Ground state of a quantum tree with four Dirichlet ends

The wires are AB, BE, EG, FI, IJ, IL, KN, DO, DO, FO of length 1; BC, CD, CF, EH, JK, KM, JO of length 2. On each, the Hamiltonian is −d²/dx². At an end marked O, ψ = 0. At the vertices A to N, ψ is continuous and its outgoing slopes add up to zero. Bound the lowest level λ₁.

Bounds are rounded outwards (lower ones down, upper ones up), and the tabulated energies are rounded up. Gaps come from the printed bounds.

The total length is 24, and cutting AB, BC, BE, EG, EH, IL, JK, KM or KN would isolate a part from O, so rearrangement onto an interval with one free end gives λ₁ ≥ π²/2304 ≥ 0.00428.

The torsion function w solves −w″ = 1. Its vertex values, named after the vertices, obey Σ(own − neighbour's)/ℓ = Σℓ/2, summed over a vertex's wires, of lengths ℓ:

2A − 2B = 1
−2A + 5B − C − 2E = 4
−B + 3C − D − F = 6
−C + 5D = 4
−2B + 5E − 2G − H = 4
−C + 5F − 2I = 4
−2E + 2G = 1
−E + H = 2
−2F + 6I − 2J − 2L = 3
−2I + 4J − K = 5
−J + 4K − M − 2N = 5
−2I + 2L = 1
−K + M = 2
−2K + 2N = 1

So (A, B, C, D, E, F, G, H, I, J, K, L, M, N) = (2911, 2858, 1586, 402, 3229, 862, 3282, 3441, 1150, 1226, 2074, 1203, 2286, 2127)/106.

wire | ℓ | w, with x from the first end | maximum | ∫w | ∫w²
AB | 1 | 2911/106 − x²/2 | 27.46 at A | 27.30 | 745.1
BC | 2 | 1429/53 − 5x − x²/2 | 26.96 at B | 42.59 | 931.0
BE | 1 | 1429/53 + 4x − x²/2 | 30.46 at E | 28.80 | 830.2
CD | 2 | 793/53 − 243x/53 − x²/2 | 14.96 at C | 19.42 | 209.4
CF | 2 | 793/53 − 128x/53 − x²/2 | 14.96 at C | 23.76 | 290.1
EG | 1 | 3229/106 + x − x²/2 | 30.96 at G | 30.80 | 948.4
EH | 2 | 3229/106 + 2x − x²/2 | 32.46 at H | 63.59 | 2022.6
FI | 1 | 431/53 + 341x/106 − x²/2 | 10.85 at I | 9.57 | 92.3
IJ | 1 | 575/53 + 129x/106 − x²/2 | 11.57 at J | 11.29 | 127.5
IL | 1 | 575/53 + x − x²/2 | 11.35 at L | 11.18 | 125.1
JK | 2 | 613/53 + 5x − x²/2 | 19.57 at K | 31.80 | 516.3
KM | 2 | 1037/53 + 2x − x²/2 | 21.57 at M | 41.80 | 874.3
KN | 1 | 1037/53 + x − x²/2 | 20.07 at N | 19.90 | 396.0
DO | 1 | 201/53 − 349x/106 − x²/2 | 3.792 at D | 1.98 | 5.1
DO | 1 | 201/53 − 349x/106 − x²/2 | 3.792 at D | 1.98 | 5.1
FO | 1 | 431/53 − 809x/106 − x²/2 | 8.132 at F | 4.15 | 22.7
JO | 2 | 613/53 − 507x/106 − x²/2 | 11.57 at J | 12.23 | 97.2

For a positive function, the least value of −w″/w is a lower bound (Barta), so λ₁ ≥ 1/max w ≥ 0.03080. As a trial state, w gives λ₁ ≤ ∫w/∫w² ≈ 382.1/8238, at most 0.04639.

A bound on λ₂ comes from the trace of the Green function. Between vertices it is the inverse R of the conductance matrix, and 53R has the lower triangle

A: 229
B: 176 176
C: 70 70 70
D: 14 14 14 24
E: 176 176 70 14 229
F: 20 20 20 4 20 36
G: 176 176 70 14 229 20 282
H: 176 176 70 14 229 20 229 335
I: 15 15 15 3 15 27 15 15 60
J: 10 10 10 2 10 18 10 10 40 62
K: 10 10 10 2 10 18 10 10 40 62 168
L: 15 15 15 3 15 27 15 15 60 40 40 113
M: 10 10 10 2 10 18 10 10 40 62 168 40 274
N: 10 10 10 2 10 18 10 10 40 62 168 40 168 221

Setting ψ = 0 at all vertices lowers no level, and reduces Σ1/λₙ by T = Σℓ(Rᵤᵤ + Rᵤᵥ + Rᵥᵥ)/3 = (581 + 632 + 581 + 216 + 252 + 740 + 1586 + 123 + 162 + 233 + 584 + 1220 + 557 + 24 + 24 + 36 + 124)/159 = 7675/159. It leaves the lowest levels π²/4 and π²/4. So 1/λ₁ ≤ T + 4/π², or λ₁ ≥ 0.02054, and 1/λ₂ ≤ T + 8/π² − 1/0.04639, or λ₂ ≥ 0.0363. That fails to clear 0.04639.

Grounding one more vertex (ψ = 0 there) gives a lowest level of at most λ₂. The new torsion function peaks at 20.37 for A, 20.03 for B, 136/7 for C, 121/4 for D, 20.24 for E, 503/18 for F, 962/47 for G, 20.60 for H, 119/4 for I, 30.60 for J, 31.30 for K, 30.96 for L, 31.68 for M and 31.55 for N. With C grounded it has A = 25/2, B = 12, D = 4/5, E = 31/2, F = 27/7, G = 16, H = 35/2, I = 107/14, J = 66/7, K = 122/7, L = 57/7, M = 136/7, N = 251/14 and peaks at M, so Barta gives λ₂ ≥ 0.0514.

With more digits, the energy of w is 382.1368/8238.474 ≈ 0.0463844, and its variance is 24/8238.474 − 0.0463844² ≈ 0.0007616. Temple's bound is 0.0463844 − 0.0007616/(0.0514 − 0.0463844), which leaves nothing. Each further step solves −v″ = w and replaces w by v. The table gives its energy and variance, and Temple's bound both with λ₂ ≥ 0.0514 and with λ₂ ≥ 0.0685, which an exact count of levels proves.

step | upper | variance | lower, with 0.0514 | with 0.0685 | smaller gap/upper | time so far
1 | 0.04639 | 0.0007616 | no bound | 0.01194 | 74% | <1 ms
2 | 0.042748 | 4.53×10⁻⁵ | 0.03751 | 0.04098 | 4.1% | 4 ms
3 | 0.041793 | 1.504×10⁻⁵ | 0.04022 | 0.04122 | 1.4% | 6 ms
4 | 0.04144 | 5.5×10⁻⁶ | 0.04088 | 0.04123 | 0.51% | 9 ms

With the bound on λ₂ at 1.65 times the last energy, this converges slowly. On a wire of length ℓ, a solution of energy k² is fixed by its end values, which allows an exact count. The number of levels below k² is Σ⌊kℓ/π⌋ plus the number of negative Gaussian pivots of the vertex matrix with diagonal Σ cot kℓ and off-diagonals −1/sin kℓ.

Here every kℓ is below π, so only the pivots count.

k | pivots, A to N | count
0.203 | 4.86, 6.98, 6.06, 11.0, 7.93, 10.8, 1.73, 0.040, 9.42, 6.90, 8.58, 1.15, 1.51, 0.027 | 0
0.2031 | 4.86, 6.97, 6.06, 11.0, 7.93, 10.8, 1.73, 0.039, 9.34, 6.87, 8.57, 1.11, 1.50, −0.015 | 1

The count alone gives 0.041209 ≤ λ₁ ≤ 0.041250. The iteration's best lower bound is sharper, so in all 0.04123 ≤ λ₁ ≤ 0.041250.